Contact forces on a line: energy bounds for AAAABB with masses 1 : 2

Particles on a continuous line, at zero total momentum, have H = Σpᵢ²/2mᵢ − Σgᵢⱼ δ(xᵢ − xⱼ), with ħ = 1, masses m_A = 1 and m_B = 2, and couplings g_AA = −1, g_AB = 3 and g_BB = 2. Like particles are bosons. Bound the bottom E of the spectrum of AAAABB, and test its stability.

Bounds given as decimals are rounded outwards (lower ones down, upper ones up), and decimal values of ε down. Percentages come from the printed numbers.

Pairs. If the kinetic energy is shared out as Σaᵢⱼpᵢⱼ², with pᵢⱼ conjugate to xᵢ − xⱼ, each attractive pair contributes at least −g²/4a. With μ the reduced mass, the naive a = 1/(10μ) drops the pairs' overall motion, and Hall and Post's a = (mᵢ + mⱼ)/(2μΣm) does not. Their optimized version also mixes spectators' momenta into each pᵢⱼ (particles are numbered alphabetically). Percentages are gaps to the best upper bound, relative to its size.
The attractive pairs AB and BB get a = (3/20, 1/10) and E ≥ 8 × (−15) − 10 = −130 (331%), or a = (9/32, 1/4) and E ≥ 8 × (−8) − 4 = −68 (125%). With p₁₅ = (p₁ − p₅)/2 − (29/106)(p₂ + p₃ + p₄) − (11/53)p₆ and p₅₆ = (p₅ − p₆)/2, the shares can be a = (0.41750, 0.21432), rounded down, and E ≥ −47.78 (58%).

Orderings. Cut space into the orderings of the particles, and split each contact's g into shares y and y′ for the two orderings that meet there. In one ordering, give the particles numbers u that step up by y from left to right. Completing the squares |∂ᵢΨ + 2mᵢuᵢΨ|², with Σmu shifted to 0, absorbs those shares and leaves the energy ε = −2[Σmu² − (Σmu)²/Σm], so E ≥ min ε. One choice is y = g/2. Another is Barta's, 2mᵢuᵢ = −∂ᵢ ln ψ for ψ = exp(−Σκᵢⱼ|xᵢ − xⱼ|) with κ = μg, and then ε is ψ's local energy. Mirror images are counted together.
Here κ = −1/2 (AA), 2 (AB) and 2 (BB).
ordering | ε for y = g/2 | 2mu from ψ | its ε
AAAABB | −43/4 | −5/2, −7/2, −9/2, −11/2, 6, 10 | −137/2
AAABAB | −679/16 | −5/2, −7/2, −9/2, 2, −3/2, 10 | −93/2
AAABBA | −367/16 | −5/2, −7/2, −9/2, 2, 6, 5/2 | −65/2
AABAAB | −127/4 | −5/2, −7/2, −2, −1/2, −3/2, 10 | −73/2
AABABA | −1039/16 | −5/2, −7/2, −2, −1/2, 6, 5/2 | −45/2
AABBAA | −27 | −5/2, −7/2, −2, 2, 7/2, 5/2 | −41/2
ABAAAB | −319/16 | −5/2, −6, 1/2, −1/2, −3/2, 10 | −77/2
ABAABA | −43 | −5/2, −6, 1/2, −1/2, 6, 5/2 | −49/2
BAAAAB | −7 | −10, 3/2, 1/2, −1/2, −3/2, 10 | −105/2
Halving is limited by AABABA, where u = (0, −1/2, 1, 5/2, 4, 11/2) and E ≥ −2[283/4 − (35/2)²/8] = −1039/16 (115%). Barta's choice is limited by AAAABB, and gives E ≥ −137/2 (127%).

Best shares. Maximizing min ε, with y + y′ ≥ g at each contact, is a convex problem, whose solution is rounded here. The last column compares its multipliers with the orderings' probabilities in the best one-term trial state, each rounded so that they add up to 1.
ordering | y | ε | probability
AAAABB | −0.5, −0.5, −0.5, 2.84, 1 | −31.34 | 0.089 / 0.048
AAABAB | −0.5, −0.5, 1.88, 0.16, 2 | −31.12 | 0.106 / 0.076
AAABBA | −0.5, −0.5, 2.27, 1, 1 | −31.37 | 0.209 / 0.214
AABAAB | −0.5, 1.07, 1.12, −0.5, 2.29 | −31.33 | 0.099 / 0.087
AABABA | −0.5, 1.33, 0.73, 1.35, 0.71 | −31.24 | 0.204 / 0.244
AABBAA | −0.5, 1.65, 1, 1.65, −0.5 | −31.38 | 0.131 / 0.160
ABAAAB | 0.35, 1.93, −0.5, −0.5, 2.5 | −31.42 | 0.070 / 0.066
ABAABA | 0.5, 1.67, −0.5, 1.67, 0.5 | −31.13 | 0.076 / 0.093
BAAAAB | 2.65, −0.5, −0.5, −0.5, 2.65 | −31.38 | 0.016 / 0.012
So E ≥ −31.42, and with six decimals in y, E ≥ −31.30 (3.7%, 0.2 s).

Upper bounds. The state exp(−Σ c × gap between neighbours) is continuous if each rate c depends only on the two groups that the gap separates, and an ordering then has weight Π1/c, as does its mirror image.
Barta's ψ has c = 5/2 (A|AAABB), 10 (B|AAAAB), 6 (AA|AABB), 17/2 (AB|AAAB), 16 (BB|AAAA), 21/2 (AAA|ABB) and 8 (AAB|AAB), and the weighted mean of its ε gives E ≤ −28.98. Rates (3.2, 9, 6.7, 8.8, 14, 10, 8.8) give −29.99, and a sum of six such terms gives −30.19 (5.2 s).

Result. The same method bounds the fragments, whose energies are the break-up thresholds. For the whole cluster, −31.30 ≤ E ≤ −30.19. The thresholds obey E(AAABB) ≥ −25.55, E(AABB) + E(AA) ≥ −18.70, E(ABB) + E(AAA) ≥ −10.77 and E(AAB) + E(AAB) ≥ −10.68, and the rest are no lower than the last, so AAAABB is stable by at least 4.6.